Density-matrix bounds for sulfur tetrafluoride (SF₄) as the S–F1 bond stretches, (6e, 6o)

The model geometry is C2v, with these bond lengths in Å: S–F1, S–F3 1.69; S–F2, S–F4 1.62. Angles: F1–S–F2 89°, F2–S–F4 100°. From there S–F1 is set to r = 1.4, 1.69, 2, 2.5, 2.9 and 3.4 Å, the pieces moving rigidly. At each point H is the Coulomb Hamiltonian of 6 electrons in the 6 natural orbitals of a ¹A′ CASSCF/6-31G solution, with 23 inner orbitals (16 a′, 7 a″) kept full. This finite model is defined by its integrals in double precision, and its lower bounds say nothing about the continuum.

Orbitals at 1.69 Å (Cs labels; main atomic weights):
1 (a′): σ(S–F1); F1 2p 56%, S 3p 31%
2 (a′): σ(S–F2, S–F4); F2/F4 2p 59%, F1 2p 18%
3 (a″): σ(S–F2, S–F4); F2/F4 2p 74%, S 3p 22%
4 (a′): σ*(S–F); S 3p 37%, F2/F4 2p 27%, S 3s 13%
5 (a″): σ*(S–F2, S–F4); S 3p 55%, F2/F4 2p 25%, non-valence 14%
6 (a′): σ*(S–F1, S–F3); S 3p 45%, F3 2p 12%, non-valence 22%

E(r) is H's lowest singlet eigenvalue, in millihartree (mEh) from −794.894 hartree. The correlation energy will mean its depth below the restricted Hartree–Fock solution of H that is reached from Φ, the closed-shell determinant of these orbitals with most weight in that state. How do the lower bounds hold up along this path, and do MP2 or coupled cluster fall below them?

Energy bounds are rounded outwards (lower ones down, upper ones up), and MP2, CCSD and CCSD(T) energies towards E. The bounds' gaps, and the percentages that follow, come from the printed numbers.

⟨H⟩ is linear in the one- and two-electron density matrices (the moments), so its minimum under conditions that every state obeys is a lower bound, here certified in interval arithmetic. The minimizing moments are called the optimum. With annihilators a, occupations n = a†a and their total N, ⟨B†B⟩ ≥ 0 for any linear combination B of monomials aa (D), a†a† (Q) or a†a (G). For aaa (T1) or a†aa (T2), the three-electron terms cancel in ⟨B†B + BB†⟩ ≥ 0. The moments are spin-invariant, and obey the sum rules ⟨X(N − 6)⟩ = ⟨XS_z⟩ = 0 for X = 1 or a†a.

Full CI gives the trial state Ψ (¹A′), which is numerically exact, so the gaps below are the lower bounds' own slack.
r | natural occupations | weight of Φ | correlation energy | E ≤
1.4 Å | 1.99 1.96 1.96 0.04 0.04 0.01 | 0.95 | 75.1 | 25.867
1.69 Å | 1.97 1.96 1.96 0.05 0.04 0.03 | 0.94 | 87.1 | −87.418
2 Å | 1.96 1.95 1.92 0.09 0.04 0.04 | 0.92 | 102 | −83.939
2.5 Å | 1.96 1.96 1.71 0.30 0.04 0.04 | 0.81 | 144 | −40.304
2.9 Å | 1.96 1.96 1.42 0.58 0.04 0.04 | 0.68 | 193 | −22.187
3.4 Å | 1.96 1.96 1.18 0.82 0.04 0.04 | 0.57 | 244 | −15.599

Lower bounds, with each gap as a share of the correlation energy:
r | DQ | DQG | DQG+T1 | DQG+T1+T2
1.4 Å | −13.0 (52%) | 24.808 (1.4%) | 25.716 (0.20%) | 25.862 (0.0067%)
1.69 Å | −143.3 (64%) | −88.839 (1.6%) | −87.667 (0.29%) | −87.427 (0.010%)
2 Å | −149.8 (65%) | −85.777 (1.8%) | −84.336 (0.39%) | −83.953 (0.014%)
2.5 Å | −113.5 (51%) | −42.74 (1.7%) | −40.973 (0.46%) | −40.329 (0.017%)
2.9 Å | −100.4 (41%) | −24.58 (1.2%) | −22.755 (0.29%) | −22.208 (0.011%)
3.4 Å | −97.8 (34%) | −17.61 (0.82%) | −15.948 (0.14%) | −15.613 (0.0057%)
mean seconds | 0.06 | 0.1 | 0.2 | 0.8

Next is the DQG optimum, uncertified. An eigenvalue is the least value of a condition's mean square over B with coefficients of norm 1 (– if above −10⁻⁵).
r | DQG gap | largest difference from Ψ's occupations | T1 eigenvalue | T2 eigenvalue | gap closed by T1
1.4 Å | 1.059 | 0.0013 | −0.0018 | −0.0027 | 86%
1.69 Å | 1.421 | 0.0018 | −0.0025 | −0.0040 | 82%
2 Å | 1.838 | 0.0025 | −0.0035 | −0.0054 | 78%
2.5 Å | 2.436 | 0.0036 | −0.0038 | −0.0062 | 73%
2.9 Å | 2.393 | 0.0033 | −0.0043 | −0.0081 | 76%
3.4 Å | 2.011 | 0.0050 | −0.0051 | −0.0091 | 83%

At 1.69 Å, Ψ has the leading weights |222000⟩ 0.941, |211110⟩ 0.014, |220020⟩ 0.0059 (digits are occupations of that point's natural orbitals, in order). The DQG optimum violates T2, for example on orbitals 2, 3 [σ(S–F2, S–F4)], 4 [σ*(S–F)], 5 [σ*(S–F2, S–F4)] and 6 [σ*(S–F1, S–F3)]. Take B₁ = a†₂↓a₆↓a₃↑, B₂ = a†₂↓a₄↓a₃↑ and B₃ = a†₃↓a₅↓a₃↑ (braces are anticommutators).
rounded mean of | Ψ | DQG
{B₁†, B₁} = (1−n₂↓)n₃↑n₆↓ + n₂↓(1−n₃↑)(1−n₆↓) = n₂↓ − n₂↓n₃↑ − n₂↓n₆↓ + n₃↑n₆↓ | 0.0149 | 0.0159
{B₂†, B₂} = (1−n₂↓)n₃↑n₄↓ + n₂↓(1−n₃↑)(1−n₄↓) | 0.0137 | 0.0151
{B₃†, B₃} = n₃↑(1−n₃↓)n₅↓ + (1−n₃↑)n₃↓(1−n₅↓) | 0.0102 | 0.0074
{B₁†, B₂} = [(1−n₂↓)n₃↑ − n₂↓(1−n₃↑)]a†₆↓a₄↓ = −(n₂↓ − n₃↑)a†₆↓a₄↓ | 0.0015 | 0.0003
{B₁†, B₃} = −[n₃↑ + (1−n₃↑)]a†₃↓a†₆↓a₅↓a₂↓ = −a†₃↓a†₆↓a₅↓a₂↓ | −0.0048 | −0.0054
{B₂†, B₃} = −[n₃↑ + (1−n₃↑)]a†₃↓a†₄↓a₅↓a₂↓ = −a†₃↓a†₄↓a₅↓a₂↓ | 0.0095 | 0.0102
For B = B₁ − 2B₂ + 3B₃, the last column gives ⟨B†B + BB†⟩ = 0.0159 + 4×0.0151 + 9×0.0074 − 4×0.0003 − 6×0.0054 − 12×0.0102 = −0.0131, against 0.0127 in Ψ. Alone, this 3×3 block gives E ≥ −88.788, closing 3.6% of the gap.

That optimum also violates T1, for example on orbitals 1 [σ(S–F1)], 2, 3 [σ(S–F2, S–F4)], 4 [σ*(S–F)] and 5 [σ*(S–F2, S–F4)]. Take B₁ = a₄↑a₂↑a₁↑ and B₂ = a₅↑a₃↑a₁↑.
rounded mean of | Ψ | DQG
{B₁†, B₁} = n₁↑n₂↑n₄↑ + (1−n₁↑)(1−n₂↑)(1−n₄↑) = 1 − n₁↑ − n₂↑ − n₄↑ + n₁↑n₂↑ + n₁↑n₄↑ + n₂↑n₄↑ | 0.0086 | 0.0070
{B₂†, B₂} = n₁↑n₃↑n₅↑ + (1−n₁↑)(1−n₃↑)(1−n₅↑) | 0.0070 | 0.0056
{B₁†, B₂} = [n₁↑ + (1−n₁↑)]a†₂↑a†₄↑a₅↑a₃↑ = a†₂↑a†₄↑a₅↑a₃↑ | −0.0078 | −0.0068
For B = B₁ + B₂, the last column gives ⟨B†B + BB†⟩ = 0.0070 + 0.0056 − 2×0.0068 = −0.0010, against 0.0000 in Ψ. Alone, this 2×2 block gives E ≥ −88.803, closing 2.5% of the gap.

At 2.5 Å, where the DQG gap is largest in mEh, Ψ has the leading weights |222000⟩ 0.815, |220200⟩ 0.140, |112011⟩ 0.015. The DQG optimum violates T2, for example on orbitals 1, 2 [σ(S–F2, S–F4)] and 6 [σ*(S–F2, S–F4)]. Take B₁ = a†₂↓a₆↑a₁↑ and B₂ = a†₁↓a₆↑a₂↑.
rounded mean of | Ψ | DQG
{B₁†, B₁} = n₁↑(1−n₂↓)n₆↑ + (1−n₁↑)n₂↓(1−n₆↑) = n₂↓ − n₁↑n₂↓ + n₁↑n₆↑ − n₂↓n₆↑ | 0.0136 | 0.0197
{B₂†, B₂} = (1−n₁↓)n₂↑n₆↑ + n₁↓(1−n₂↑)(1−n₆↑) | 0.0091 | 0.0059
{B₁†, B₂} = −[n₆↑ + (1−n₆↑)]a†₁↑a†₁↓a₂↓a₂↑ = −a†₁↑a†₁↓a₂↓a₂↑ | −0.0107 | −0.0129
In the last column the cross term's size exceeds the Cauchy–Schwarz limit √(0.0197×0.0059) = 0.0108. For B = B₁ + 2B₂, ⟨B†B + BB†⟩ = 0.0197 + 4×0.0059 − 4×0.0129 = −0.0083, against 0.0072 in Ψ. Alone, this 2×2 block gives E ≥ −42.55, closing 7.8% of the gap.

That optimum also violates T1, for example on orbitals 2 [σ(S–F2, S–F4)], 5 [σ*(S–F)] and 6 [σ*(S–F2, S–F4)]. Take B₁ = a₅↓a₅↑a₂↑ and B₂ = a₆↓a₆↑a₂↑.
rounded mean of | Ψ | DQG
{B₁†, B₁} = n₂↑n₅↑n₅↓ + (1−n₂↑)(1−n₅↑)(1−n₅↓) = 1 − n₂↑ − n₅↑ − n₅↓ + n₂↑n₅↑ + n₂↑n₅↓ + n₅↑n₅↓ | 0.0133 | 0.0166
{B₂†, B₂} = n₂↑n₆↑n₆↓ + (1−n₂↑)(1−n₆↑)(1−n₆↓) | 0.0089 | 0.0055
{B₁†, B₂} = [n₂↑ + (1−n₂↑)]a†₅↑a†₅↓a₆↓a₆↑ = a†₅↑a†₅↓a₆↓a₆↑ | 0.0097 | 0.0116
In the last column the cross term's size exceeds the Cauchy–Schwarz limit √(0.0166×0.0055) = 0.0096. For B = B₁ − 2B₂, ⟨B†B + BB†⟩ = 0.0166 + 4×0.0055 − 4×0.0116 = −0.0078, against 0.0101 in Ψ. Alone, this 2×2 block gives E ≥ −42.67, closing 2.9% of the gap.

At 3.4 Å, Ψ has the leading weights |222000⟩ 0.567, |220200⟩ 0.392, |112011⟩ 0.010. The DQG optimum violates T1, for example on orbitals 2 [σ(S–F2, S–F4)], 5 [σ*(S–F)] and 6 [σ*(S–F2, S–F4)]. Take B₁ = a₅↓a₅↑a₂↑ and B₂ = a₆↓a₆↑a₂↑.
rounded mean of | Ψ | DQG
{B₁†, B₁} = n₂↑n₅↑n₅↓ + (1−n₂↑)(1−n₅↑)(1−n₅↓) = 1 − n₂↑ − n₅↑ − n₅↓ + n₂↑n₅↑ + n₂↑n₅↓ + n₅↑n₅↓ | 0.0122 | 0.0136
{B₂†, B₂} = n₂↑n₆↑n₆↓ + (1−n₂↑)(1−n₆↑)(1−n₆↓) | 0.0085 | 0.0044
{B₁†, B₂} = [n₂↑ + (1−n₂↑)]a†₅↑a†₅↓a₆↓a₆↑ = a†₅↑a†₅↓a₆↓a₆↑ | 0.0095 | 0.0109
In the last column the cross term's size exceeds the Cauchy–Schwarz limit √(0.0136×0.0044) = 0.0077. For B = B₁ − B₂, ⟨B†B + BB†⟩ = 0.0136 + 0.0044 − 2×0.0109 = −0.0038, against 0.0017 in Ψ. Alone, this 2×2 block, the better of two tried, gives E ≥ −17.460, closing 7.5% of the gap.

MP2, CCSD (iterated from the CISD amplitudes) and CCSD(T) are floating-point values for the same H, on the restricted Hartree–Fock solution that Φ relaxes to. A value below a lower bound is marked with the first rung that shows it. A ? means that the printed bounds do not decide. Unmarked values lie above E.
r | HOMO–LUMO gap (hartree) | MP2 | CCSD | CCSD(T)
1.4 Å | 1.09 | 50.2 | 25.998 | 25.882
1.69 Å | 0.90 | −58.3 | −87.20 | −87.398
2 Å | 0.67 | −48.7 | −83.61 | −83.950 ?
2.5 Å | 0.41 | 13.5 | −39.51 | −40.57 < DQG+T1+T2
2.9 Å | 0.28 | 50.8 | −20.60 | −23.31 < DQG+T1
3.4 Å | 0.20 | 61.1 | −13.2 | −18.5 < DQG
CCSD(T) is below this H's exact energy at 2.5 Å, 2.9 Å and 3.4 Å, at 3.4 Å by at least −15.613 − (−18.5) = 2.887 mEh (1.2% of the correlation energy).

One point's lower bound and another's upper bound enclose E(3.4 Å) − E(1.69 Å), which the trial energies put at 71.819.
conditions | at least | at most | width over that
DQG | −17.61 − (−87.418) = 69.808 | −15.599 − (−88.839) = 73.24 | 4.8%
DQG+T1 | −15.948 − (−87.418) = 71.47 | −15.599 − (−87.667) = 72.068 | 0.83%
DQG+T1+T2 | −15.613 − (−87.418) = 71.805 | −15.599 − (−87.427) = 71.828 | 0.032%
DQG proves that 1.69 Å is the lowest of these points in this orbital space, whereas DQ cannot rule out 2 Å, 2.5 Å, 2.9 Å or 3.4 Å.